The π population of C3 in 1,2-benzisoxazole from energy bounds alone

1,2-Benzisoxazole, C₇H₅NO, has the SMILES c1ccc2oncc2c1, whose order numbers its heavy atoms. It is held planar, with these (y, z) in Å: C1 (−0.49, −1.73), C2 (0.92, −1.65), C3 (1.59, −0.43), C4 (0.78, 0.71), O5 (1.19, 2.00), N6 (0.05, 2.83), C7 (−0.99, 2.04), C8 (−0.62, 0.65), C9 (−1.28, −0.59). Hydrogens lie on the outer bisectors, with C–H = 1.09 Å. Ĥ is the Coulomb Hamiltonian of 10 π electrons (52 more are frozen) in 8 orbitals: π₁² π₂² π₃² π₄² π₅² of Hartree–Fock (RHF) in 6-31G, and the lowest 3 of the 4 virtual π combinations closest to the STO-3G space. Its rounded integrals define a finite-basis problem, not the continuum one. Energies are in mEh, with totals counted from E(RHF) = −397.068 Eh. The Fock levels are π₁ −663 (51% on O5), π₂ −510 (19% each on C1 and C9), π₃ −454 (35% on C7), π₄ −348, π₅ −343 (26% on C3), π₆ 147 (23% on N6), π₇ 216 (32% on C4) and π₈ 279 (31% on C7). Percentages are uncertified weights of orbitals on atoms and, below, of vectors in excitations i → a of the RHF determinant (only the largest are listed).

ψ is the lowest of 1176 ¹A′ states (in Cs), and A is the π population of C3, the number of electrons in its atomic orbital. Operators are projected on these states. Atomic orbitals are the valence STO-3G functions, projected on all valence π orbitals, inactive ones included, and Löwdin-orthogonalized. Enclose ⟨A⟩ in ψ from the concavity of the lowest energy of Ĥ + λA, using a sharp floor under the second level and these trial states, found anew at each λ in fixed orbitals: configuration interaction truncated by excitation rank. Bounds are rounded outwards. Widths are taken from the printed bounds; other table entries, intermediate steps and diagnostics use unrounded values.

As exceptions, the worked example's bounds on ⟨A⟩, its δ, each λ* and ratios quoted in the text come from the printed numbers. The Ritz bound U is rounded up, and Temple's L down.

Shell by shell, RHF gives 2×0.0197 (π₁) + 2×0.1135 (π₂) + 2×0.0826 (π₃) + 2×0.0419 (π₄) + 2×0.2611 (π₅) ≈ 1.038. A's spectrum lies between A₋ = 0 and A₊ = 1.73. With ψ as a trial state, the lowest ¹A′ level of Ĥ + λ(A − 1.04) obeys E₀(λ) ≤ E₀(0) + λ(⟨A⟩ − 1.04). So ⟨A⟩ is enclosed by a Ritz bound U ≥ E₀(0) and Temple's L = E − σ²/(β − E) ≤ E₀(±λ), where E and σ are a trial state's mean energy and spread. β is the second level (at λ = 0, 43% π₅ → π₆) rounded down, and is proved by an untimed Cholesky factorization after lifting the lowest state. λ is in mEh.

CISDT (466 functions) has U = −70.7. At λ = 200, L = −100.03 − 67.615²/(148 + 100.03) ≈ −118.5, so ⟨A⟩ ≥ 1.04 + (−118.5 + 70.7)/200 ≈ 0.80. At λ = −200, L = −94.07 − 67.225²/(157 + 94.07) ≈ −112.1, so ⟨A⟩ ≤ 1.04 + (−70.7 + 112.1)/200 ≈ 1.25.
λ | E | σ | β | L | ⟨A⟩
−1000 | −482.5 | 110 | −274 | −540.9 | ≤ 1.52
−500 | −204.8 | 70.1 | 28 | −226.0 | ≤ 1.36
−200 | −94.1 | 67.2 | 157 | −112.1 | ≤ 1.25
−100 | −76.2 | 71.0 | 178 | −96.0 | ≤ 1.30
−50 | −71.8 | 72.5 | 184 | −92.4 | ≤ 1.48
0 | −70.7 | 73.3 | 185 | −91.8 | –
50 | −73.0 | 73.2 | 182 | −94.1 | ≥ 0.57
100 | −78.6 | 72.2 | 176 | −99.1 | ≥ 0.75
200 | −100.0 | 67.6 | 148 | −118.5 | ≥ 0.80
500 | −239.4 | 62.8 | −36 | −258.8 | ≥ 0.66
1000 | −635.7 | 118 | −492 | −732.8 | ≥ 0.37

Summed over excited states, the uncertified curvature −E₀″(0) is χ = 2×0.168²/344 (20% π₄ → π₆) + 2×0.214²/389 (41% π₅ → π₇) + 2×0.247²/437 (27% π₃ → π₆) + 2×0.180²/472 (19% π₃ → π₇) + … ≈ 0.00130. If the uncertainty δ = U − L(0) = 21.1 and χ stayed constant, ±λ would give a width of 2δ/λ + χλ, which is least, 0.47, at λ* = √(42.2/0.00130) ≈ 180. Of the actual 0.45, rounding aside, about 58% comes from curvature, 34% from the errors of L and the rest from the error of U.

For each trial space, trying round λ in a range set by λ*, the excitation gap and A's spread, and with the width in units of 0.0100, the distance from RHF's 1.0376 to the uncertified true 1.0276:
trial | dimension | ms each | δ | λ* | best λ tried | lower | upper | width
RHF | 1 | <0.1 | 320 | 700 | ±200 | A₋ | A₊ | 170
CISD | 136 | 1 | 26 | 200 | ±200 | 0.69 | 1.34 | 65
CISDT | 466 | 9 | 21 | 180 | ±200 | 0.80 | 1.25 | 45
CISDTQ | 901 | 67 | 0.78 | 35 | ±50 | 0.978 | 1.076 | 9.8
CISDTQ5 | 1126 | 150 | 0.37 | 24 | ±20 | 0.996 | 1.059 | 6.3

From CISDT to CISDTQ5, δ shrinks 57-fold and the width 7.1-fold. Of the uncertified shift, −0.0100, changes of occupation (chiefly π₃ −0.057, π₄ −0.065, π₅ −0.055, π₆ +0.089 and π₇ +0.054) supply −0.0009. The other −0.0091 is off-diagonal, A_pq times the density matrix, with its largest terms from π₄–π₆ (2×0.0653×(−0.0282) ≈ −0.0037), π₅–π₇ (2×0.173×(−0.0104) ≈ −0.0036) and π₆–π₈ (2×0.115×(−0.0156) ≈ −0.0036).